An electron in a layer with image forces and an electric field: hypervirial bounds

In effective atomic units, H = −½ d²/dz² − 0.25/z + ½z acts in the 1D continuum region 0 < z < 4, with ψ = 0 on both walls. The 1/z term is the attraction to an image charge. The electric force is 0.5, towards the left wall. Use moments of the density to locate E, the lowest level, and its force on the wall at z = R = 4, meaning −∂E/∂R at fixed potential.

Bounds, including intermediate ones, are rounded outwards (lower ones down, upper ones up). Gaps come from the printed numbers.

With z = 4x and e = 32E, u = ψ obeys −u″ + Qu = eu, where Q = −2/x + 64x. Let ∫u² dx = 1 and w = u′(1)². For g(0) = 0, the commutator with g∂ + ∂g gives ⟨Dg⟩ = g(1)w, where Dg = ½g‴ + 2(e − Q)g′ − Q′g. So
  g = x: w = 2e + 2⟨1/x⟩ − 192⟨x⟩
  g = x²: w = 4e⟨x⟩ + 6 − 320⟨x²⟩
  g = x³: w = 6e⟨x²⟩ + 3 + 10⟨x⟩ − 448⟨x³⟩
  g = x⁴: w = 8e⟨x³⟩ + 12⟨x⟩ + 14⟨x²⟩ − 576⟨x⁴⟩
  g = x⁵: w = 10e⟨x⁴⟩ + 30⟨x²⟩ + 18⟨x³⟩ − 704⟨x⁵⟩
  g = x⁶: w = 12e⟨x⁵⟩ + 60⟨x³⟩ + 22⟨x⁴⟩ − 832⟨x⁶⟩
  g = x⁷: w = 14e⟨x⁶⟩ + 105⟨x⁴⟩ + 26⟨x⁵⟩ − 960⟨x⁷⟩
If Dg > 0 inside and g(1) ≤ 0, the two sides have opposite signs, so no level has that e. Dg is linear in e, so checking two energies excludes all between. The windows below are placed knowing the levels, from local-energy bounds.

The term ½z is at least 0. Removing the wall at z = 4 lowers every level, to the Coulomb level n = 1, so E ≥ −0.25²/(2·1²) = −0.03125. The search therefore starts at e = −1.

g = 2x − 13x² + 24x³ − 16x⁴ has g(1) = −3 and
  x·Dg = e(4x − 52x² + 144x³ − 128x⁴) + 4 − 6x − 336x² + 3936x³ − 10752x⁴ + 9216x⁵.
At e = −1 that is 4 − 10x − 284x² + 3792x³ − 10624x⁴ + 9216x⁵, which stays above 2.9 on 0 < x < 1, coming closest near x = 0.09.
At e = 19 that is 4 + 70x − 1324x² + 6672x³ − 13184x⁴ + 9216x⁵, which stays above 0.21 on 0 < x < 1, coming closest near x = 0.21.
This excludes −1 ≤ e ≤ 19.

g = 2x − 18x² + 42x³ − 35x⁴ + 8x⁶ has g(1) = −1 and
  x·Dg = e(4x − 72x² + 252x³ − 280x⁴ + 96x⁶) + 4 + 18x − 384x² + 5270x³ − 18336x⁴ + 20336x⁵ − 6656x⁷.
At e = 19 that is 4 + 94x − 1752x² + 10058x³ − 23656x⁴ + 20336x⁵ + 1824x⁶ − 6656x⁷, which stays above 1.8 on 0 < x < 1, coming closest near x = 0.19.
At e = 22 that is 4 + 106x − 1968x² + 10814x³ − 24496x⁴ + 20336x⁵ + 2112x⁶ − 6656x⁷, which stays above 0.34 on 0 < x < 1, coming closest near x = 0.21.
This excludes 19 ≤ e ≤ 22.

g = −15x² + 115x³ − 324x⁴ + 438x⁵ − 290x⁶ + 76x⁷ has g(1) = 0 and
  x·Dg = e(−60x² + 690x³ − 2592x⁴ + 4380x⁵ − 3480x⁶ + 1064x⁷) + 255x − 2738x² + 13404x³ − 61036x⁴ + 188224x⁵ − 306376x⁶ + 241280x⁷ − 72960x⁸.
At e = 39 that is 255x − 5078x² + 40314x³ − 162124x⁴ + 359044x⁵ − 442096x⁶ + 282776x⁷ − 72960x⁸, which stays above 0.49x on 0 < x < 1, coming closest near x = 0.44.
At e = 47 that is 255x − 5558x² + 45834x³ − 182860x⁴ + 394084x⁵ − 469936x⁶ + 291288x⁷ − 72960x⁸, which stays above 0.43x on 0 < x < 1, coming closest near x = 0.73.
This excludes 39 ≤ e ≤ 47.

Local-energy bounds show that the lowest level is the only one between e = 22 and 39, with the next Δ ≈ 35.9 higher. For each degree of g, linear programs extend chains of excluded windows inwards from those two values until the steps become small, each aimed part of the way to the known level and checked exactly. On what is left, any g with g(1) = 1 puts w between the extremes of Dg.
degree | new windows | e ≥ | e ≤ | gap/Δ | w ≥ | w ≤ | seconds
4 | 0 | 22 | 39 | 0.47 | 0.0 | 8.9 | 0.06
6 | 3 | 23 | 39 | 0.45 | 0.0 | 5.0 | 0.1
8 | 8 | 29.6 | 34.3 | 0.13 | 0.0 | 3.2 | 0.2
10 | 7 | 30.1 | 33.4 | 0.092 | 1.5 | 2.6 | 0.3
12 | 19 | 30.32 | 31.22 | 0.025 | 1.73 | 1.97 | 0.6
14 | 15 | 30.43 | 30.99 | 0.016 | 1.76 | 1.90 | 0.7
16 | 4 | 30.44 | 30.96 | 0.014 | 1.76 | 1.90 | 0.4
The best of these give 0.951 ≤ E ≤ 0.968, and the force w/(2R³) = w/128 lies between 0.0137 and 0.0149.

The eigenfunction has e ≈ 30.493, ⟨1/x⟩ ≈ 3.796, ⟨x⟩ ≈ 0.3479 and ⟨x²⟩ ≈ 0.1458 (uncertified), so the first relation reads w ≈ 60.986 + 7.592 − 66.797 ≈ 1.78.